Ground-state bootstrap of three planar rotors with nematic coupling

The angles φⱼ have period 2π, and nⱼ = −i ∂/∂φⱼ has no cut-off. H = n₁² + 0.5n₂² + 0.5n₃² + V, with
  V = −4 cos φ₁ − 4 cos φ₃ − 6 cos(2φ₁ − 2φ₃) − 6 cos(2φ₂ − 2φ₃).
Bound the ground energy E₀ on both sides.

Bounds are rounded outwards (lower ones down, upper ones up). Gaps and growth factors come from the printed numbers.

The ground state is invariant under φ₂ → φ₂ + π and (φ₁, φ₂, φ₃) → (−φ₁, −φ₂, −φ₃). For an angle θ, write i[H, θ] = 2κm with [θ, m] = i, and V′ = i[m, V]. The stationarity of m sin tθ is the recursion 2κt⟨m cos tθ m⟩ = ⟨V′ sin tθ⟩ − ½κt³⟨cos tθ⟩. For instance, at t = 1:
  θ = 2φ₁ − 2φ₃: κ = 6, m = (2n₁ − n₃)/6, V′ = (4 sin φ₁ − 2 sin φ₃ + 18 sin(2φ₁ − 2φ₃) + 6 sin(2φ₂ − 2φ₃))/3
    ⟨m cos θ m⟩ = (9 + ⟨cos(2φ₁ − φ₃)⟩ + 2⟨cos(φ₁ − 2φ₃)⟩ − 9⟨cos(2φ₁ − 2φ₃)⟩ + 3⟨cos(2φ₁ − 2φ₂)⟩ − 2⟨cos(3φ₁ − 2φ₃)⟩ − ⟨cos(2φ₁ − 3φ₃)⟩ − 9⟨cos(4φ₁ − 4φ₃)⟩ − 3⟨cos(2φ₁ + 2φ₂ − 4φ₃)⟩)/36
  θ = φ₁: κ = 1, m = n₁, V′ = 4 sin φ₁ + 12 sin(2φ₁ − 2φ₃)
    ⟨m cos θ m⟩ = 1 − 0.25⟨cos φ₁⟩ − ⟨cos 2φ₁⟩ + 3⟨cos(φ₁ − 2φ₃)⟩ − 3⟨cos(3φ₁ − 2φ₃)⟩
  θ = 2φ₂ − 2φ₃: κ = 4, m = 0.25n₂ − 0.25n₃, V′ = −sin φ₃ + 3 sin(2φ₁ − 2φ₃) + 6 sin(2φ₂ − 2φ₃)
    ⟨m cos θ m⟩ = (6 + ⟨cos(2φ₂ − φ₃)⟩ + 3⟨cos(2φ₁ − 2φ₂)⟩ − 4⟨cos(2φ₂ − 2φ₃)⟩ − ⟨cos(2φ₂ − 3φ₃)⟩ − 3⟨cos(2φ₁ + 2φ₂ − 4φ₃)⟩ − 6⟨cos(4φ₂ − 4φ₃)⟩)/16

For a real periodic F, H is the local energy ε = (H exp F)/exp F plus a positive form in the operators ∂ⱼ − ∂ⱼF. Take
  F = 1.4 cos φ₁ + 1.4 cos φ₃ + 0.4 cos(2φ₁ − 2φ₃) + 0.7 cos(2φ₂ − 2φ₃)
  ∂₁F = −1.4 sin φ₁ − 0.8 sin(2φ₁ − 2φ₃)
  ∂₂F = −1.4 sin(2φ₂ − 2φ₃)
  ∂₃F = −1.4 sin φ₃ + 0.8 sin(2φ₁ − 2φ₃) + 1.4 sin(2φ₂ − 2φ₃)
  ε = −2.93 − 2.6 cos φ₁ − 3.3 cos φ₃ + 0.98 cos 2φ₁ + 0.49 cos 2φ₃ − 0.56 cos(2φ₁ − φ₃) − 1.12 cos(φ₁ − 2φ₃) − 0.98 cos(2φ₂ − φ₃) − 3.6 cos(2φ₁ − 2φ₃) − 0.56 cos(2φ₁ − 2φ₂) − 3.2 cos(2φ₂ − 2φ₃) + 1.12 cos(3φ₁ − 2φ₃) + 0.56 cos(2φ₁ − 3φ₃) + 0.98 cos(2φ₂ − 3φ₃) + 0.48 cos(4φ₁ − 4φ₃) + 0.56 cos(2φ₁ + 2φ₂ − 4φ₃) + 0.98 cos(4φ₂ − 4φ₃)
A sum of squares proves ε ≥ −13.6, so E₀ ≥ −13.6.

At level L, an operator O combines products of up to L of V's exponentials, and of up to L − 1 with one nⱼ. Every state has ⟨O†O⟩ ≥ 0, and the ground state is stationary and has ⟨O†[H, O]⟩ ≥ 0 too. The least and greatest ⟨H⟩ that they allow bound E₀, by exactly checked semidefinite duals. The gap is from the lower bound to the best trial energy, relative to the zero-point energy, E₀ − min V ≈ 8.04.

L | operators | lower, from ⟨O†O⟩ alone | lower | upper | gap | seconds
1 | 12 | −12.96 | −12.72 | none | 0.095 | 0.1
2 | 68 | −11.995 | −11.968 | −4.15 | 0.0016 | 11

Trial states give E₀ ≤ −11.12 (a product state) and E₀ ≤ −11.955 (all |nⱼ| ≤ 13). With constraints left out at level 2:

restriction | lower | distance from the best trial energy grows by
only multiples of one term's angle | −11.982 | ×2.1
no product of two exponentials | −12.027 | ×5.5
no new operator uses 2φ₂ − 2φ₃ | −12.21 | ×20

The constraints bound other means too. The last two columns are uncertified.

mean of | certified at level 2, with ⟨H⟩ ≤ the trial energy | an optimum of ⟨O†O⟩ ≥ 0 at level 1 | product state
cos(2φ₁ − 2φ₃) | [0.6662, 0.6709] | 0.69 | 0.60
cos(2φ₂ − 2φ₃) | [0.711, 0.726] | 0.73 | 0.65
cos φ₁ | [0.8886, 0.8939] | 0.89 | 0.92
cos φ₃ | [0.9203, 0.9249] | 0.92 | 0.96

The harmonic approximation min V + ½Σω, with min V ≈ −20 and ω ≈ 1.71, 6.07, 9.60, gives −11.31, which is provably too high.